N-representability conditions along a potential curve: starting from 6 electrons in 6 orbitals of phenylacetylene with its C1–C2 bond stretched to 1.35 Å

We compare three geometries.
A. Phenylacetylene (C₈H₆, SMILES C#Cc1ccccc1, with its heavy atoms numbered from the left), with its C1–C2 bond stretched from 1.20 to 1.35 Å. It lies in the yz plane. Bond lengths in Å: C3–C4, C3–C8 1.39; C4–C5 1.38.
B. Phenylacetylene, with its C1–C2 bond stretched from 1.20 to 1.55 Å. It lies in the yz plane. Bond lengths in Å: C3–C4, C3–C8 1.39; C4–C5 1.38.
C. Phenylacetylene, with its C1–C2 bond stretched from 1.20 to 2.15 Å. It lies in the yz plane. Bond lengths in Å: C3–C4, C3–C8 1.39; C4–C5 1.38.

We keep 6 electrons in 6 localized RHF/6-31G orbitals, and freeze the other 48. Filled in the mean field: 1 = πx(C4–C3–C8), 2 = πy(C1–C2), 3 = πx(C1–C2). Empty: 4 = πx*(C3–C4–C5), 5 = πy*(C1–C2), 6 = πx*(C1–C2).

H = Σ h_pq E_pq + ½ Σ (pq|rs)(E_pq E_rs − δ_qr E_ps), where E_pq = a_p†a_q + b_p†b_q, and a and b annihilate up and down electrons. Our bounds are for this finite model, defined by these rounded integrals, with h_pq = h_qp, (pq|rs) = (qp|rs) = (rs|pq) and all others zero. Repulsion integrals under 15 were replaced by their mean field. All energies are in millihartree. H leaves out the nuclear repulsion and the frozen electrons' energy, which change with the geometry, so only the gaps can be compared between geometries. Each integral is given at A/B/C.
h11 = −1664/−1666/−1633, h22 = −2047/−1934/−1714, h33 = −2032/−1908/−1668, h44 = −1047/−1033/−993, h55 = −1825/−1796/−1710, h66 = −1794/−1763/−1657, h13 = −125/−134/−133, h14 = −130/−125/−109, h16 = 91/91/80, h25 = 100/110/88, h34 = 34/32/32, h36 = 99/107/111, h46 = 22/16/−17
(11|11) = 390/391/391, (11|22) = 212/211/199, (11|33) = 214/210/204, (11|44) = 339/335/325, (11|55) = 223/222/228, (11|66) = 237/242/256, (22|22) = 451/425/378, (22|33) = 410/385/337, (22|44) = 177/173/160, (22|55) = 467/444/397, (22|66) = 426/404/354, (33|33) = 440/410/352, (33|44) = 178/174/168, (33|55) = 427/404/353, (33|66) = 453/426/366, (44|44) = 434/434/430, (44|55) = 185/180/177, (44|66) = 193/193/194, (55|55) = 505/484/440, (55|66) = 459/437/392, (66|66) = 492/468/416
(13|13) = 0/0/18, (14|14) = 64/62/56, (16|16) = 18/22/35, (23|23) = 18/16/0, (25|25) = 143/147/163, (36|36) = 135/135/139, (56|56) = 20/18/16
(11|14) = 39/40/41, (11|16) = 35/39/45, (11|25) = −50/−55/−68, (11|34) = 17/19/24, (11|36) = −49/−54/−65, (11|46) = 23/28/39, (22|13) = 20/25/28, (22|14) = 22/21/18, (22|16) = −35/−37/−38, (22|25) = 0/0/16, (22|34) = −22/−22/−26, (33|13) = 21/24/27, (33|14) = 23/21/16, (33|16) = −39/−40/−40, (33|25) = 0/0/16, (33|34) = −25/−25/−28, (33|36) = 0/0/19, (44|14) = −38/−39/−40, (44|16) = 30/33/39, (44|25) = −36/−37/−40, (44|34) = 26/30/42, (44|36) = −34/−35/−36, (44|46) = 0/0/16, (55|13) = 23/27/38, (55|14) = 26/25/23, (55|16) = −38/−41/−45, (55|25) = 0/0/−27, (55|34) = −22/−23/−24, (55|36) = 0/0/−20, (66|13) = 26/32/42, (66|14) = 31/31/32, (66|16) = −41/−43/−42, (66|25) = 0/−20/−32, (66|34) = −24/−23/−22, (66|36) = 0/−20/−32
(13|25) = −19/−21/−28, (13|36) = −23/−25/−31, (14|46) = 0/0/16, (23|56) = 17/16/0, (25|34) = 0/0/−20, (25|36) = 112/115/126, (25|46) = −15/−17/−25, (34|36) = 0/0/−21, (36|46) = −17/−19/−26

We want one set of conditions that bounds the energy E of the lowest singlet well at all three geometries. Which are needed where? The variational 2-RDM (two-electron reduced density matrix) lower bound, or bootstrap, is a semidefinite program. Its unknowns are the one- and two-body moments (expectation values), and it minimizes ⟨H⟩ under conditions that the true state meets. The moments that it finds, the minimizer, need not be those of any state. They can be taken real, and averaged over spin rotations and the changes of orbitals' signs that leave H unchanged. We start with the sum rules ⟨N⟩ = 6, ⟨E_pq N⟩ = 6⟨E_pq⟩ and ⟨S²⟩ = 0, and with ⟨O†O⟩ ≥ 0 for every O that removes two electrons (the P condition), adds two (Q) or moves one (G). At each step we try further conditions, going on to larger ones, up to a limit, if none gains much. We shortlist them by their results, and from that list keep the cheapest that lowers the largest gap at least three quarters as much as the best.

For orbital 1, say, α1 = a1†a1, β1 = b1†b1, α1′ = 1 − α1, n1 = E11, m1 = 2 − n1, S1 is its spin, and z1, s1 and d1 project on zero, single and double occupation. Numbers are computed in floating point unless they are called proved. Proved bounds are rounded outwards. Unproved energies and gains can be off by 1 in their last digit, as we round them so that they add up. Working uses the printed numbers, an expectation value given without working uses the unrounded moments, and a 0 may be a small number rounded.

The upper bounds come from trial states. Their main configurations are given as the number of electrons in each orbital, with their weights rounded down.
At A, the lowest singlet eigenvector is at −6982.862, with 222000 92.0%, 211011 2.8%, 202020 2.2%, 220002 1.8%, 022200 0.40%, 200022 0.31%.
At B, the lowest singlet eigenvector is at −6700.818, with 222000 88.8%, 202020 3.5%, 211011 3.5%, 220002 2.6%, 200022 0.70%, 022200 0.35%.
At C, the lowest singlet eigenvector is at −6140.709, with 222000 76.6%, 202020 9.4%, 220002 5.7%, 211011 3.3%, 200022 2.8%, 220101 0.43%.

Step 1. P, Q and G leave gaps of 4.015, 6.112 and 14.241.

We look at A. We show a few of the moments, rounded, in units of 10⁻⁴. We mostly pick ones that differ a lot from the trial state's, or that a test below depends on.
moment | meaning | trial state | minimizer
m1n5 | holes in πx(C4–C3–C8) times electrons in πy*(C1–C2) | 8 | 195
m2m3 | holes in πy(C1–C2) times holes in πx(C1–C2) | 418 | 471
m2n4 | holes in πy(C1–C2) times electrons in πx*(C3–C4–C5) | 10 | 216
m2n5 | holes in πy(C1–C2) times electrons in πy*(C1–C2) | 1341 | 1476
n4n5 | electrons in πx*(C3–C4–C5) times electrons in πy*(C1–C2) | 10 | 219
E52² | a pair from πy(C1–C2) to πy*(C1–C2) | −3078 | −3286
E52E63 | electrons from πy(C1–C2) to πy*(C1–C2) and from πx(C1–C2) to πx*(C1–C2) | −3455 | −3785
Against the trial state, the minimizer changes the terms of H that move no electrons by +7.54. Among the others, it saves most on moving two electrons from πy(C1–C2) and πx(C1–C2) to πy*(C1–C2) and πx*(C1–C2) (−7.41), then a pair from πy(C1–C2) to πy*(C1–C2) (−2.97), then a pair from πx(C1–C2) to πx*(C1–C2) (−2.53).
With K = n4 + n5 + n6 electrons excited, ⟨K(K − 1)⟩/⟨K⟩ would be 1 for double excitations alone. It is 1.17 in the trial state and 1.45 in the minimizer, whose excitations come in larger bunches.

To find the numbered tests, we scan thousands of simple inequalities at the minimizer, and pick a few that it breaks, favouring short ones with a large estimated gain.

(1) An odd number of electrons in πy(C1–C2), πx(C1–C2) and πy*(C1–C2) leaves a net spin. With Y = m2 − m3 − n5 + 1 and T = S2 − S3 + S5, Y + 2Tz is odd, so its square is at least 1, and averaging over rotations gives 3Y² + 4T² ≥ 3.
⟨Y²⟩ = ⟨1 + 3 m2 − m3 − n5 + 2 z2 + 2 z3 + 2 d5 − 2 m2m3 − 2 m2n5 + 2 m3n5⟩ = 10000 + 3(900) − 827 − 902 + 2(288) + 2(245) + 2(288) − 2(471) − 2(1476) + 2(439) = 9597
⟨T²⟩ = ⟨¾ s2 + ¾ s3 + ¾ s5 − 2 S2·S3 + 2 S2·S5 − 2 S3·S5⟩ = ¾(323) + ¾(337) + ¾(326) − 2(8) + 2(−243) − 2(0) = 237.5
⟨3Y² + 4T² − 3⟩ = 3(9597) + 4(237.5) − 30000 = −259, which is impossible. The trial state gives 13.9.

We look at B.
moment | meaning | trial state | minimizer
m1n5 | holes in πx(C4–C3–C8) times electrons in πy*(C1–C2) | 12 | 205
m2n4 | holes in πy(C1–C2) times electrons in πx*(C3–C4–C5) | 16 | 235
n4n5 | electrons in πx*(C3–C4–C5) times electrons in πy*(C1–C2) | 16 | 235
E52² | a pair from πy(C1–C2) to πy*(C1–C2) | −3853 | −4158
E52E63 | electrons from πy(C1–C2) to πy*(C1–C2) and from πx(C1–C2) to πx*(C1–C2) | −3873 | −4383
Against the trial state, the minimizer changes the terms of H that move no electrons by +10.36. Among the others, it saves most on moving two electrons from πy(C1–C2) and πx(C1–C2) to πy*(C1–C2) and πx*(C1–C2) (−11.74), then a pair from πy(C1–C2) to πy*(C1–C2) (−4.48).

Erdahl's T2 condition is ⟨O†O + OO†⟩ ≥ 0 for any sum O of products of a creator followed by two annihilators. The three-body terms cancel.
(2) This tests the amplitude for moving a pair from πy(C1–C2) to πy*(C1–C2) with the T2 operators u = E45a5 and v = E42a2, writing (u,v) for ⟨u†v + vu†⟩.
(u,u) = ⟨½ n4 + d5 − ½ n4n5⟩ = ½(132) + 475 − ½(235) = 423.5
(v,v) = ⟨1 − m2 − ½ n4 + z2 + ½ m2n4⟩ = 10000 − 1360 − ½(132) + 477 + ½(235) = 9168.5
(u,v) = ⟨½ E52²⟩ = ½(−4158) = −2079
For O = 9u + 2v, (O,O) = 81(423.5) + 4(9168.5) + 36(−2079) = −3866.5, which is impossible. The trial state gives 5317.

We look at C. The unit is now 10⁻³.
moment | meaning | trial state | minimizer
m2n5 | holes in πy(C1–C2) times electrons in πy*(C1–C2) | 544 | 588
S3·S5 | spin correlation of πx(C1–C2) and πy*(C1–C2) | −4 | −28
S5·S6 | spin correlation of πy*(C1–C2) and πx*(C1–C2) | 3 | 24
E52E63 | electrons from πy(C1–C2) to πy*(C1–C2) and from πx(C1–C2) to πx*(C1–C2) | −384 | −554
E63E25 | electrons from πx(C1–C2) to πx*(C1–C2) and from πy*(C1–C2) to πy(C1–C2) | 206 | 325
Against the trial state, the minimizer changes the terms of H that move no electrons by +15.00. Among the others, it saves most on moving two electrons from πy(C1–C2) and πx(C1–C2) to πy*(C1–C2) and πx*(C1–C2) (−42.85).

(3) This tests the amplitude for moving two electrons from πx(C1–C2) and πy*(C1–C2) to πy(C1–C2) and πx*(C1–C2) with the T2 operators u = E32a5, v = E35a2 and w = E65a5.
(u,u) = ⟨m2 − ½ m2m3 − ½ m2n5 + ½ m3n5 − 2 S2·S3⟩ = −21, which is already impossible
(v,v) = ⟨m2 − ½ m2m3 − ½ m2n5 + ½ m3n5 − 2 S3·S5⟩ = 80
(w,w) = ⟨½ n6 + d5 − ½ n5n6⟩ = 182
(u,v) = ⟨−½ m2 + ¼ m2m3 + ¼ m2n5 − ¼ m3n5 + S2·S3 − S2·S5 + S3·S5⟩ = 16
(u,w) = ⟨½ E23E65⟩ = −52
(v,w) = ⟨−½ E23E65 − ½ E63E25⟩ = −111
For O = u + v + w, (O,O) = −21 + 80 + 182 + 2(16) + 2(−52) + 2(−111) = −53, which is impossible. The trial state gives 26.1. Mixing in 53/79.1 ≈ 67% of the trial state would repair it, so alone it can close at most that much of the gap.

(4) The spin of πy*(C1–C2) can't pair fully with πy(C1–C2) and πx(C1–C2) at once. They have spin j ≤ 1, and its product with a spin ½ is at least −(j + 1)/2. So S5·(S2 + S3) ≥ −s5.
⟨s5 + S2·S5 + S3·S5⟩ = 51 + (−34) + (−28) = −11, which is impossible. The trial state gives 5.7.

T1 is like T2, but for products of three annihilators. T2′ extends T2 by letting each of its two squares add its own single annihilators, on any of the same orbitals, to O. Braces limit O to some orbitals. Three sets in braces give the orbitals for each of O's three factors. We can ask that a few orbitals have a positive reduced density matrix, with only the electron numbers and spins that the other orbitals can complete. Its higher moments are new unknowns, shared with any other condition on those orbitals.
A condition's cost is its number of Lagrange multipliers: one for an equation or inequality, and r(r + 1)/2 for each spin block with r rows, which makes 2034 for P, Q and G. Its gain is the rise in the bound when we add it and solve again.
To search for good orbitals for a type of condition, we estimate the gains of many choices at one geometry, solve with up to three of the most promising, and list the best at that geometry. Other candidates may just take the orbitals of a numbered test. In all we solve with 26 conditions, and list 15.
condition | cost | gain at A | gain at B | gain at C | largest gap
(1) alone | 1 | 0.027 | 0.036 | 0.000 | 14.241
(3) alone | 1 | 0.050 | 0.229 | 0.851 | 13.390
(2) with any coefficients | 3 | 0.014 | 0.021 | 0.000 | 14.241
T1 on {2,5}{2,5}{3,6} | 39 | 0.303 | 0.597 | 2.197 | 12.044
T2 on {3,6}†{2,5}{2,5} | 39 | 0.276 | 0.512 | 1.944 | 12.297
T1 on {5,6}{5,6}{2,3,5} | 58 | 0.252 | 0.483 | 1.956 | 12.285
(4) for every choice of orbitals | 60 | 0.001 | 0.000 | 0.191 | 14.050
T2′ on {5,6} | 81 | 0.000 | 0.000 | 0.191 | 14.050
density matrix of {2,3,5} | 105 | 0.036 | 0.055 | 0.507 | 13.734
(2) for every choice of orbitals | 120 | 0.006 | 0.021 | 0.000 | 14.241
T1 on {1,3}{1,4,6}{3,4,6} | 181 | 0.452 | 0.681 | 1.246 | 12.995
T2′ on {2,3}†{2}{2,5,6} | 181 | 0.031 | 0.047 | 1.200 | 13.041
T1 on {2,3,5,6} | 220 | 0.332 | 0.636 | 2.494 | 11.747
T2′ on {2,5,6}†{2}{2,3,5} | 297 | 0.893 | 1.424 | 2.442 | 11.799
T1 on {3,6}{2,5,6}{2,3,4,5} | 480 | 0.419 | 0.735 | 2.705 | 11.536
We keep T1 on {2,5}{2,5}{3,6}, and the gaps become 3.712, 5.515 and 12.044.

Step 2. The largest gap is at C.
moment | meaning | trial state | minimizer
m3 | holes in πx(C1–C2) | 227 | 255
S2·S5 | spin correlation of πy(C1–C2) and πy*(C1–C2) | −26 | −45
S3·S6 | spin correlation of πx(C1–C2) and πx*(C1–C2) | −26 | −42
E52E43 | electrons from πy(C1–C2) to πy*(C1–C2) and from πx(C1–C2) to πx*(C3–C4–C5) | 72 | 163
E52E63 | electrons from πy(C1–C2) to πy*(C1–C2) and from πx(C1–C2) to πx*(C1–C2) | −384 | −539

Doublet or quartet limits O to that spin.
We solve with 22 conditions, and list 12. From a long list like this one we also drop some at random, but never the best of all at that geometry.
condition | cost | gain at A | gain at B | gain at C | largest gap
T1 on {1,3}{4,6}{1,3,4,6} | 146 | 0.341 | 0.437 | 0.838 | 11.206
quartet T1 | 210 | 0.137 | 0.172 | 0.513 | 11.531
density matrices of {1,4,6}, {2,5,6} and {3,4,6} | 315 | 0.452 | 0.653 | 1.316 | 10.728
T2′ on {1,3,6}†{1}{3,4,6} | 396 | 0.180 | 0.235 | 0.304 | 11.740
density matrices of {1,3,6}, {1,4,6}, {2,5,6} and {3,4,6} | 420 | 0.482 | 0.692 | 1.334 | 10.710
T2 on {2,3,5,6}†{2,5}{2,6} | 484 | 0.025 | 0.052 | 0.540 | 11.504
density matrix of {2,3,5,6} | 860 | 1.851 | 2.748 | 4.544 | 7.500
T1 on {1,3,4,5,6} | 875 | 0.546 | 0.784 | 1.672 | 10.372
T2 on {1,2,3,5,6}†{2,5}{2,5,6} | 940 | 0.806 | 1.114 | 2.078 | 9.966
T1 on {4,6}{1,2,3,5}{1,3,4,5,6} | 1217 | 0.457 | 0.647 | 1.558 | 10.486
T2 on {1,2,3,5,6}†{2,5}{2,3,5,6} | 2155 | 1.155 | 1.686 | 2.843 | 9.201
all of T1 | 2695 | 0.717 | 1.051 | 2.668 | 9.376
We keep the density matrix of {2,3,5,6}, and the gaps become 1.861, 2.767 and 7.500.

Step 3. The largest gap is at C. The unit is now 10⁻⁴.
moment | meaning | trial state | minimizer
m1m2 | holes in πx(C4–C3–C8) times holes in πy(C1–C2) | 39 | 292
m1m3 | holes in πx(C4–C3–C8) times holes in πx(C1–C2) | 30 | 218
m1n4 | holes in πx(C4–C3–C8) times electrons in πx*(C3–C4–C5) | 152 | 355
m1n5 | holes in πx(C4–C3–C8) times electrons in πy*(C1–C2) | 39 | 276
E62E53 | electrons from πy(C1–C2) to πx*(C1–C2) and from πx(C1–C2) to πy*(C1–C2) | 2315 | 2803

(5) This tests the amplitude for moving two electrons from πx(C1–C2) to πx*(C3–C4–C5) and πx*(C1–C2) with the T2 operators u = b3†a1a4, v = b1†a3a4 and w = b6†a1a3.
(u,u) = ⟨α1β3′α4 + α1′β3α4′⟩ = ⟨½ m1 − ¼ m1m3 − ¼ m1n4 + ¼ m3n4 + ⅓ S1·S3 + ⅓ S1·S4 + ⅓ S3·S4⟩ = 31
(v,v) = ⟨β1′α3α4 + β1α3′α4′⟩ = ⟨½ m3 − ¼ m1m3 + ¼ m1n4 − ¼ m3n4 + ⅓ S1·S3 + ⅓ S1·S4 + ⅓ S3·S4⟩ = 1099
(w,w) = ⟨α1α3β6′ + α1′α3′β6⟩ = ⟨1 − ½ m1 − ½ m3 − ½ n6 + ¼ m1m3 + ¼ m1n6 + ¼ m3n6 + ⅓ S1·S3 + ⅓ S1·S6 + ⅓ S3·S6⟩ = 8593
(u,v) = ⟨−a3†b3†b1a1⟩ = ⟨−½ E31²⟩ = −151
(u,w) = ⟨−a4†b6†b3a3⟩ = ⟨−½ E43E63⟩ = −489
(v,w) = ⟨a4†b6†b1a1⟩ = ⟨½ E41E61⟩ = −28
For O = 17u + 2v + w, (O,O) = 289(31) + 4(1099) + 8593 + 68(−151) + 34(−489) + 4(−28) = −5058, which is impossible. The trial state gives 5176. So alone it can close at most 5058/10234 ≈ 49% of the gap.

We solve with 11 conditions, and list 6.
condition | cost | gain at A | gain at B | gain at C | largest gap
(5) alone | 1 | 0.000 | 0.000 | 0.076 | 7.424
density matrix of {1,3,4,6} | 860 | 0.819 | 1.124 | 2.880 | 4.620
T2′ on {1,3,4,6}†{1,2}{2,5} | 898 | 0.188 | 0.338 | 0.539 | 6.961
density matrices of {1,2,4,6} and {1,3,4,6} | 1720 | 1.049 | 1.495 | 3.688 | 3.812
T2 on {1,2,3,4,5,6}†{5,6}{2,3,5} | 2676 | 0.202 | 0.345 | 0.863 | 6.637
T2′ on {1,3,6}†{2,5,6}{1,2,3,5} | 2863 | 0.226 | 0.348 | 0.357 | 7.143
We keep the density matrix of {1,3,4,6}, and the gaps become 1.042, 1.643 and 4.620.

Step 4. The largest gap is at C.
moment | meaning | trial state | minimizer
m1m2 | holes in πx(C4–C3–C8) times holes in πy(C1–C2) | 39 | 245
m1n5 | holes in πx(C4–C3–C8) times electrons in πy*(C1–C2) | 39 | 245
m2n4 | holes in πy(C1–C2) times electrons in πx*(C3–C4–C5) | 94 | 264
E52E43 | electrons from πy(C1–C2) to πy*(C1–C2) and from πx(C1–C2) to πx*(C3–C4–C5) | 715 | 1456
E52E63 | electrons from πy(C1–C2) to πy*(C1–C2) and from πx(C1–C2) to πx*(C1–C2) | −3841 | −4018

We solve with 11 conditions, and list 7.
condition | cost | gain at A | gain at B | gain at C | largest gap
quartet T1 | 210 | 0.091 | 0.175 | 0.580 | 4.040
T1 on {2,5}{1,4,6}{3,4,6} | 484 | 0.265 | 0.437 | 0.935 | 3.685
density matrix of {1,2,4,6} | 860 | 0.230 | 0.371 | 0.808 | 3.812
T2′ on {1,3,5,6}†{1,2,3}{2,3,5} | 2511 | 0.232 | 0.387 | 0.367 | 4.253
all of T1 | 2695 | 0.306 | 0.504 | 1.024 | 3.596
T2′ on {2,3,4,5}†{2,3}{1,2,5,6} | 3034 | 0.145 | 0.331 | 0.264 | 4.356
T2 on {1,2,3,4,5,6}†{1,2,3}{2,5,6} | 6429 | 0.282 | 0.535 | 0.932 | 3.688
We keep T1 on {2,5}{1,4,6}{3,4,6}, and the gaps become 0.777, 1.206 and 3.685.

In one more step we find no promising test that differs much from the earlier ones. We solve with 9 conditions, but the one that we would keep lowers the largest gap by only 14%. We stop without it.

The non-parallelity error, the largest gap less the smallest, has gone from 10.226 to 2.908. For comparison, P, Q and G would leave 2.995, 4.464 and 9.376 with all of T1 at a cost of 2695, or 1.059, 1.686 and 4.391 with all of T2′ at a cost of 30201.

For the conditions that we kept, the Lagrange multipliers write H as a constant plus terms with nonnegative expectation values (a sum-of-squares certificate, too long to print). Rounding them and the trial states, checking in exact arithmetic and rounding the result outwards proves −6983.640 ≤ E(A) ≤ −6982.862, −6702.025 ≤ E(B) ≤ −6700.817 and −6144.395 ≤ E(C) ≤ −6140.709.
Evaluating the certificate in the trial state shows where the remaining gap at C is, rounded so as to add up: 0.090 in Q, 1.486 in G, 1.066 in the density matrix of {2,3,5,6}, 0.458 in the density matrix of {1,3,4,6} and 0.585 in T1 on {2,5}{1,4,6}{3,4,6}. The other conditions have under 0.001 each.